Eight particles with a Yukawa potential in two dimensions: the lowest level of each permutation symmetry

Eight particles of equal mass move in the two-dimensional continuum at zero total momentum, with H = Σpᵢ²/2m + Σv(rᵢⱼ) over 28 pairs and v(r) = −exp(−0.05r)/r. Units are ħ = m = 1. Functions of their positions are sorted by Young diagrams, from the symmetric [8] to the antisymmetric [1,1,1,1,1,1,1,1]. Bound the bottom E of the spectrum for each diagram with at most four rows. Which orderings follow?

Bounds are rounded outwards (lower ones down, upper ones up). Gaps come from the printed numbers.

Pairs. At zero total momentum H is the sum over pairs of ap² + v with a = 2/8 (Hall–Post), so an even pair is above that operator's lowest even level, and an odd pair above its lowest odd one (0 if there is none). These are at least −3.951 and −0.397. On average, even pairs outnumber odd ones by the diagram's content, Σ(column − row).
Stars. H is also half the sum, over each choice of a central particle, of the others moving independently around it in ap² + v with a = 1/7 (Lévy-Leblond). They must fill its levels as if each column of the diagram were one kind of fermion. Let Fₙ be the sum of the lowest n states; labels such as 1p count the levels within a partial wave. A column of length n then contributes [(8 − n)Fₙ + nFₙ₋₁]/2. The lowest states are at or above −6.951 (1s), −0.730 (2s) and −0.729 (1p ×2).
diagram | content | even, odd pairs | pairs: E ≥
[8] | 28 | 28, 0 | −110.7
[7,1] | 20 | 24, 4 | −96.5
[6,2] | 14 | 21, 7 | −85.8
[6,1,1] | 12 | 20, 8 | −82.2
[5,3] | 10 | 19, 9 | −78.7
[5,2,1] | 7 | 17.5, 10.5 | −73.4
[5,1,1,1] | 4 | 16, 12 | −68.0
[4,4] | 8 | 18, 10 | −75.1
[4,3,1] | 4 | 16, 12 | −68.0
[4,2,2] | 2 | 15, 13 | −64.5
[4,2,1,1] | 0 | 14, 14 | −60.9
[3,3,2] | 0 | 14, 14 | −60.9
[3,3,1,1] | −2 | 13, 15 | −57.4
[3,2,2,1] | −4 | 12, 16 | −53.8
[2,2,2,2] | −8 | 10, 18 | −46.7
Stars beat pairs for none of these; for [2,2,2,2] they give 4 F₄ + 4 F₃ ≥ −70.2.

Upper bounds come from one determinant for each column, a product that has exactly that symmetry because the columns fill nested sets of oscillator orbitals, the lowest being exp(−r²/2s), filled in the order x, y, xx, xy, …. With Q quanta, their internal kinetic energy is (Q + 7)/2s, and their potential energy is a sum of Talmi integrals Iₖ, the means of v in the densities r²ᵏ exp(−r²/2s). As v is concave in r², any tangent α + λr² lies above it, and that solvable problem bounds E from the same side (envelope theory). The gap to the best lower bound is relative to the size of the lower bound.
diagram | Q | ⟨V⟩ | s | E ≤ | envelope: E ≤ | gap
[8] | 0 | 28I₀ | 0.0398 | −86.5 | −26.6 | 22%
[7,1] | 1 | 24I₀ + 4I₁ | 0.0603 | −64.9 | −20.0 | 33%
[6,2] | 2 | (83/4)I₀ + (13/2)I₁ + (3/4)I₂ | 0.0875 | −50.0 | −15.5 | 42%
[6,1,1] | 2 | 20I₀ + 8I₁ | 0.0896 | −48.8 | −15.5 | 41%
[5,3] | 3 | (73/4)I₀ + (15/2)I₁ + (9/4)I₂ | 0.122 | −39.6 | −12.3 | 50%
[5,2,1] | 3 | 17I₀ + 10I₁ + I₂ | 0.127 | −37.9 | −12.3 | 48%
[5,1,1,1] | 4 | (31/2)I₀ + (45/4)I₁ − I₂ + (9/4)I₃ | 0.167 | −31.4 | −9.9 | 54%
[4,4] | 4 | (33/2)I₀ + 7I₁ + (9/2)I₂ | 0.164 | −32.2 | −9.9 | 57%
[4,3,1] | 4 | (59/4)I₀ + (21/2)I₁ + (11/4)I₂ | 0.174 | −30.2 | −9.9 | 56%
[4,2,2] | 4 | 14I₀ + 12I₁ + 2I₂ | 0.179 | −29.3 | −9.9 | 55%
[4,2,1,1] | 5 | (209/16)I₀ + (209/16)I₁ − (21/16)I₂ + (51/16)I₃ | 0.227 | −25.0 | −8.1 | 59%
[3,3,2] | 5 | 12I₀ + 12I₁ + 4I₂ | 0.241 | −23.5 | −8.1 | 61%
[3,3,1,1] | 6 | (91/8)I₀ + (107/8)I₁ − (7/8)I₂ + (33/8)I₃ | 0.298 | −20.4 | −6.7 | 64%
[3,2,2,1] | 6 | (83/8)I₀ + (117/8)I₁ − (3/8)I₂ + (27/8)I₃ | 0.311 | −19.5 | −6.7 | 64%
[2,2,2,2] | 8 | (489/64)I₀ + (255/16)I₁ − (37/32)I₂ + (63/16)I₃ + (105/64)I₄ | 0.506 | −13.5 | −4.7 | 71%

What follows. The bounds order 21 of the 105 pairs of diagrams, through chains of these steps: [8] is below [6,2], [6,1,1], [5,3], [5,2,1], [5,1,1,1], [4,4], [4,3,1], [4,2,2], [4,2,1,1], [3,3,2], [3,3,1,1] and [3,2,2,1]; [7,1] is below [4,2,2], [4,2,1,1], [3,3,2], [3,3,1,1], [3,2,2,1] and [2,2,2,2]; [6,2] and [6,1,1] are below [2,2,2,2].